Temple's inequality for a sech-type well on the line

(a) A particle on the line has H = −d²/dx² + V with V = −sech²x − 4 sech⁶x (ħ²/2m = 1). E₀ is its lowest energy. Enclose E₀ from the mean and variance of H in simple states, with a proved bound on the next level.
(b) As in (a), with V = −6 sech²x − 4 sech⁶x.
(c) As in (a), with V = −16 sech²x − 4 sech⁶x.

Bounds are rounded outwards (lower ones down, upper ones up), and energy variances are rounded up. Gaps and percentages come from the rounded numbers as printed.

(a) The ground state has no node, so work among even states. Put y = sech²x ∈ (0, 1], so that y′ = −2y tanh x, tanh²x = 1 − y and V = −y − 4y³.

Let E₁ be the bottom of the rest of the spectrum in this sector. The Pöschl–Teller potential V₀ = −6y has levels eₙ = −(2 − 2n)² for n < 1, and a continuum from 0. Since
  V − V₀ = 5y − 4y³ = y(1 − y)(4 + 4y) + y ≥ 0
min–max gives E₁ ≥ 0.

If E₁ ≥ ρ, then (H − E₀)(H − ρ) ≥ 0, so a state of mean energy η < ρ and variance σ² gives Temple's bounds η − σ²/(ρ − η) ≤ E₀ ≤ η. Take ρ = 0.

For ψ = (1 + y)φ with φ = (sech x)^(3/2), (H + 2)ψ = (−1/4 − 15y/2 + 59y²/4 − 4y³ − 4y⁴)φ. Averaging over the normalized φ², ⟨yⁿ⁺¹⟩/⟨yⁿ⟩ = (2n + 3)/(2(n + 2)), so ⟨y⟩ = 3/4, ⟨y²⟩ = 5/8, ⟨y³⟩ = 35/64, ⟨y⁴⟩ = 63/128, ⟨y⁵⟩ = 231/512, ⟨y⁶⟩ = 429/1024, ⟨y⁷⟩ = 6435/16384 and ⟨y⁸⟩ = 12155/32768. Then
  ‖ψ‖² = ⟨1 + 2y + y²⟩ = 1 + 3/2 + 5/8 = 25/8
  (ψ, (H + 2)ψ) = ⟨−1/4 − 31y/4 + 29y²/4 + 43y³/4 − 8y⁴ − 4y⁵⟩ = −1/4 − 93/16 + 145/32 + 1505/256 − 63/16 − 231/128 = −357/256
  ‖(H + 2)ψ‖² = ⟨1/16 + 15y/4 + 391y²/8 − 877y³/4 + 4473y⁴/16 − 58y⁵ − 102y⁶ + 32y⁷ + 16y⁸⟩ = 1/16 + 45/16 + 1955/64 − 30695/256 + 281799/2048 − 6699/256 − 21879/512 + 6435/512 + 12155/2048 = 737/1024
so η = −2 + (−357/256)/(25/8) = −1957/800 and σ² = (737/1024)/(25/8) − (357/800)² < 0.0312. Thus E₀ ≥ −1957/800 − 0.0312/(1957/800) > −2.4591.

So −2.4591 ≤ E₀ ≤ −2.4462, a gap of 0.53% of the binding energy. Numerically (uncertified) E₀ ≈ −2.45033. On the same scale the lower bound misses it by 0.36%, and the upper by 0.17%. By Eckart's inequality this state has a squared overlap of at least (ρ − η)/(ρ − E₀) ≥ (1957/800)/(2.4591) ≥ 0.9947 with the true one.

(b) Put y = sech²x ∈ (0, 1], so that y′ = −2y tanh x, tanh²x = 1 − y and V = −6y − 4y³.

The Pöschl–Teller potential V₀ = −88y/9 has levels eₙ = −(8/3 − 2n)² for n < 4/3, and a continuum from 0. Since
  V − V₀ + 2/9 = 2/9 + 34y/9 − 4y³ = (1 − y)(2/9 + 4y + 4y²) ≥ 0
min–max gives E₁ ≥ −4/9 − 2/9 = −2/3.

Take ρ = −2/3.

For ψ = φ = sech³x, (H + 9)ψ = (6y − 4y³)φ. Averaging over the normalized φ², ⟨yⁿ⁺¹⟩/⟨yⁿ⟩ = 2(n + 3)/(2n + 7), so ⟨y⟩ = 6/7, ⟨y²⟩ = 16/21, ⟨y³⟩ = 160/231, ⟨y⁴⟩ = 640/1001 and ⟨y⁶⟩ = 4096/7293. Then
  (ψ, (H + 9)ψ) = ⟨6y − 4y³⟩ = 36/7 − 640/231 = 548/231
  ‖(H + 9)ψ‖² = ⟨36y² − 48y⁴ + 16y⁶⟩ = 192/7 − 30720/1001 + 65536/7293 = 292288/51051
so η = −9 + 548/231 = −1531/231 and σ² = 292288/51051 − (548/231)² < 0.0977. Thus E₀ ≥ −1531/231 − 0.0977/(−2/3 + 1531/231) > −6.6441.

So −6.6441 ≤ E₀ ≤ −6.6277, a gap of 0.49% of the zero-point energy (3.37). Numerically (uncertified) E₀ ≈ −6.63241. On the same scale the lower bound misses it by 0.35%, and the upper by 0.14%. With the numerical E₁ ≈ −0.06578 for ρ, this state would give about −6.64259 (uncertified).

(c) Put y = sech²x ∈ (0, 1], so that y′ = −2y tanh x, tanh²x = 1 − y and V = −16y − 4y³.

The Pöschl–Teller potential V₀ = −20y has levels eₙ = −(4 − 2n)² for n < 2, and a continuum from 0. Since
  V − V₀ = 4y − 4y³ = y(1 − y)(4 + 4y) ≥ 0
min–max gives E₁ ≥ −4.

Take ρ = −4.

For ψ = φ = (sech x)^(9/2), (H + 81/4)ψ = (35y/4 − 4y³)φ. Averaging over the normalized φ², ⟨yⁿ⁺¹⟩/⟨yⁿ⟩ = (2n + 9)/(2(n + 5)), so ⟨y⟩ = 9/10, ⟨y²⟩ = 33/40, ⟨y³⟩ = 429/560, ⟨y⁴⟩ = 1287/1792 and ⟨y⁶⟩ = 46189/71680. Then
  (ψ, (H + 81/4)ψ) = ⟨35y/4 − 4y³⟩ = 63/8 − 429/140 = 1347/280
  ‖(H + 81/4)ψ‖² = ⟨1225y²/16 − 70y⁴ + 16y⁶⟩ = 8085/128 − 6435/128 + 46189/4480 = 103939/4480
so η = −81/4 + 1347/280 = −4323/280 and σ² = 103939/4480 − (1347/280)² < 0.0577. Thus E₀ ≥ −4323/280 − 0.0577/(−4 + 4323/280) > −15.4444.

So −15.4444 ≤ E₀ ≤ −15.4392, a gap of 0.11% of the zero-point energy (4.56). Numerically (uncertified) E₀ ≈ −15.44278. On the same scale the lower bound misses it by 0.036%, and the upper by 0.079%. With the numerical E₁ ≈ −2.997 for ρ, this state would give about −15.44392 (uncertified).